Bounding H² instead of H: the XY model on a triangle

Each site has a spin ½ with Pauli matrices X, Y, Z, and a string is a product of these. Enclose the lowest eigenvalue E₀ of
  (a) H = 2X₁X₂ + 2X₁X₃ + 2X₂X₃ + 4Y₁Y₂ + 3Y₁Y₃ + 4Y₂Y₃
  (b) H = −3X₁X₂ − 3X₁X₃ − 3X₂X₃ − Y₁Y₂ − Y₁Y₃ − Y₂Y₃
  (c) H = −3X₁X₂ − 3X₁X₃ − 3X₂X₃ − 2Y₁Y₂ − 2Y₁Y₃ − 2Y₂Y₃

Bounds are rounded outwards (lower ones down, upper ones up). Percentages come from the rounded numbers as printed.

(a) A sum Σ aP of mutually anticommuting strings squares to Σ a², so it is at least −√(Σ a²). Splitting the terms into such groups,
  2X₁X₂ + 3Y₁Y₃ ≥ −√(4 + 9) = −√13
  4Y₁Y₂ + 2X₂X₃ ≥ −√(16 + 4) = −2√5
  2X₁X₃ + 4Y₂Y₃ ≥ −√(4 + 16) = −2√5
and E₀ ≥ −4√5 − √13 ≥ −12.5499.

In H², only commuting pairs leave cross terms:
  2(2X₁X₂)(2X₁X₃) = 8X₂X₃
  2(2X₁X₂)(2X₂X₃) = 8X₁X₃
  2(2X₁X₂)(4Y₁Y₂) = −16Z₁Z₂
  2(2X₁X₃)(2X₂X₃) = 8X₁X₂
  2(2X₁X₃)(3Y₁Y₃) = −12Z₁Z₃
  2(2X₂X₃)(4Y₂Y₃) = −16Z₂Z₃
  2(4Y₁Y₂)(3Y₁Y₃) = 24Y₂Y₃
  2(4Y₁Y₂)(4Y₂Y₃) = 32Y₁Y₃
  2(3Y₁Y₃)(4Y₂Y₃) = 24Y₁Y₂
So H² = 53 + 8X₂X₃ + 8X₁X₃ − 16Z₁Z₂ + 8X₁X₂ − 12Z₁Z₃ − 16Z₂Z₃ + 24Y₂Y₃ + 32Y₁Y₃ + 24Y₁Y₂. Shifting H cancels Y₁Y₃: (H − 16/3)² = 733/9 − (40/3)X₂X₃ − (40/3)X₁X₃ − 16Z₁Z₂ − (40/3)X₁X₂ − 12Z₁Z₃ − 16Z₂Z₃ − (56/3)Y₂Y₃ − (56/3)Y₁Y₂.

Grouping again,
  −(40/3)X₁X₂ − 12Z₁Z₃ − (56/3)Y₂Y₃ ≤ √(1600/9 + 144 + 3136/9) = 4√377/3
  −16Z₁Z₂ − (40/3)X₂X₃ ≤ √(256 + 1600/9) = 8√61/3
  −(56/3)Y₁Y₂ − (40/3)X₁X₃ − 16Z₂Z₃ ≤ √(3136/9 + 1600/9 + 256) = 8√110/3
Thus (H − 16/3)² ≤ 733/9 + 8√61/3 + 8√110/3 + 4√377/3 and E₀ ≥ −7.1619.

For an upper bound, take the state (unnormalized, with Z = 1 on ↑):
  |↑↑↑⟩ + 3|↑↓↓⟩ − 5|↓↑↓⟩ + 3|↓↓↑⟩ on sites 1, 2 and 3, with ⟨X₁X₂⟩ = ⟨X₂X₃⟩ = −6/11, ⟨X₁X₃⟩ = 2/11, ⟨Y₁Y₂⟩ = ⟨Y₂Y₃⟩ = −9/11, ⟨Y₁Y₃⟩ = 7/11
This gives ⟨H⟩ = 2·(−6/11) + 2·(2/11) + 2·(−6/11) + 4·(−9/11) + 3·(7/11) + 4·(−9/11) = −71/11 ≤ −6.4545.

Hence −7.1619 ≤ E₀ ≤ −6.4545, a gap of 11% of the trial energy's depth below the spectrum's mean (at 0). Numerically (uncertified) E₀ ≈ −6.4785, so the lower bound has 97% of the slack.

(b) Grouping the terms,
  −3X₁X₂ − Y₁Y₃ ≥ −√(9 + 1) = −√10
  −Y₁Y₂ − 3X₂X₃ ≥ −√(1 + 9) = −√10
  −3X₁X₃ − Y₂Y₃ ≥ −√(9 + 1) = −√10
and E₀ ≥ −3√10 ≥ −9.4869.

The cross terms are
  2(−3X₁X₂)(−3X₁X₃) = 18X₂X₃
  2(−3X₁X₂)(−3X₂X₃) = 18X₁X₃
  2(−3X₁X₂)(−Y₁Y₂) = −6Z₁Z₂
  2(−3X₁X₃)(−3X₂X₃) = 18X₁X₂
  2(−3X₁X₃)(−Y₁Y₃) = −6Z₁Z₃
  2(−3X₂X₃)(−Y₂Y₃) = −6Z₂Z₃
  2(−Y₁Y₂)(−Y₁Y₃) = 2Y₂Y₃
  2(−Y₁Y₂)(−Y₂Y₃) = 2Y₁Y₃
  2(−Y₁Y₃)(−Y₂Y₃) = 2Y₁Y₂
So H² = 30 + 18X₂X₃ + 18X₁X₃ − 6Z₁Z₂ + 18X₁X₂ − 6Z₁Z₃ − 6Z₂Z₃ + 2Y₂Y₃ + 2Y₁Y₃ + 2Y₁Y₂.

Grouping again,
  18X₁X₂ − 6Z₁Z₃ + 2Y₂Y₃ ≤ √(324 + 36 + 4) = 2√91
  −6Z₁Z₂ + 18X₂X₃ + 2Y₁Y₃ ≤ √(36 + 324 + 4) = 2√91
  2Y₁Y₂ + 18X₁X₃ − 6Z₂Z₃ ≤ √(4 + 324 + 36) = 2√91
Thus H² ≤ 30 + 6√91 and E₀ ≥ −9.3401.

For an upper bound, take the state:
  3|↑↑↓⟩ + 3|↑↓↑⟩ + 3|↓↑↑⟩ + 2|↓↓↓⟩ on sites 1, 2 and 3, with ⟨X₁X₂⟩ = ⟨X₁X₃⟩ = ⟨X₂X₃⟩ = 30/31, ⟨Y₁Y₂⟩ = ⟨Y₁Y₃⟩ = ⟨Y₂Y₃⟩ = 6/31
This gives ⟨H⟩ = −3·(30/31) − 3·(30/31) − 3·(30/31) − 6/31 − 6/31 − 6/31 = −288/31 ≤ −9.2903.

Hence −9.3401 ≤ E₀ ≤ −9.2903, a gap of 0.54% of the trial energy's depth below the spectrum's mean (at 0). Numerically E₀ ≈ −9.2915, so the lower bound has 98% of the slack.

(c) Grouping the terms,
  −3X₁X₂ − 2Y₁Y₃ ≥ −√(9 + 4) = −√13
  −2Y₁Y₂ − 3X₂X₃ ≥ −√(4 + 9) = −√13
  −3X₁X₃ − 2Y₂Y₃ ≥ −√(9 + 4) = −√13
and E₀ ≥ −3√13 ≥ −10.8167.

The cross terms are
  2(−3X₁X₂)(−3X₁X₃) = 18X₂X₃
  2(−3X₁X₂)(−3X₂X₃) = 18X₁X₃
  2(−3X₁X₂)(−2Y₁Y₂) = −12Z₁Z₂
  2(−3X₁X₃)(−3X₂X₃) = 18X₁X₂
  2(−3X₁X₃)(−2Y₁Y₃) = −12Z₁Z₃
  2(−3X₂X₃)(−2Y₂Y₃) = −12Z₂Z₃
  2(−2Y₁Y₂)(−2Y₁Y₃) = 8Y₂Y₃
  2(−2Y₁Y₂)(−2Y₂Y₃) = 8Y₁Y₃
  2(−2Y₁Y₃)(−2Y₂Y₃) = 8Y₁Y₂
So H² = 39 + 18X₂X₃ + 18X₁X₃ − 12Z₁Z₂ + 18X₁X₂ − 12Z₁Z₃ − 12Z₂Z₃ + 8Y₂Y₃ + 8Y₁Y₃ + 8Y₁Y₂.

Grouping again,
  18X₁X₂ − 12Z₁Z₃ + 8Y₂Y₃ ≤ √(324 + 144 + 64) = 2√133
  −12Z₁Z₂ + 18X₂X₃ + 8Y₁Y₃ ≤ √(144 + 324 + 64) = 2√133
  8Y₁Y₂ + 18X₁X₃ − 12Z₂Z₃ ≤ √(64 + 324 + 144) = 2√133
Thus H² ≤ 39 + 6√133 and E₀ ≥ −10.4018.

For an upper bound, take the state:
  2|↑↑↑⟩ − 3|↑↑↓⟩ − 3|↑↓↑⟩ + 6|↑↓↓⟩ − 3|↓↑↑⟩ + 6|↓↑↓⟩ + 6|↓↓↑⟩ − |↓↓↓⟩ on sites 1, 2 and 3, with ⟨X₁X₂⟩ = ⟨X₁X₃⟩ = ⟨X₂X₃⟩ = 6/7, ⟨Y₁Y₂⟩ = ⟨Y₁Y₃⟩ = ⟨Y₂Y₃⟩ = 3/7
This gives ⟨H⟩ = −3·(6/7) − 3·(6/7) − 3·(6/7) − 2·(3/7) − 2·(3/7) − 2·(3/7) = −72/7 ≤ −10.2857.

Hence −10.4018 ≤ E₀ ≤ −10.2857, a gap of 1.1% of the trial energy's depth below the spectrum's mean (at 0). Numerically E₀ ≈ −10.2915, so the lower bound has 95% of the slack.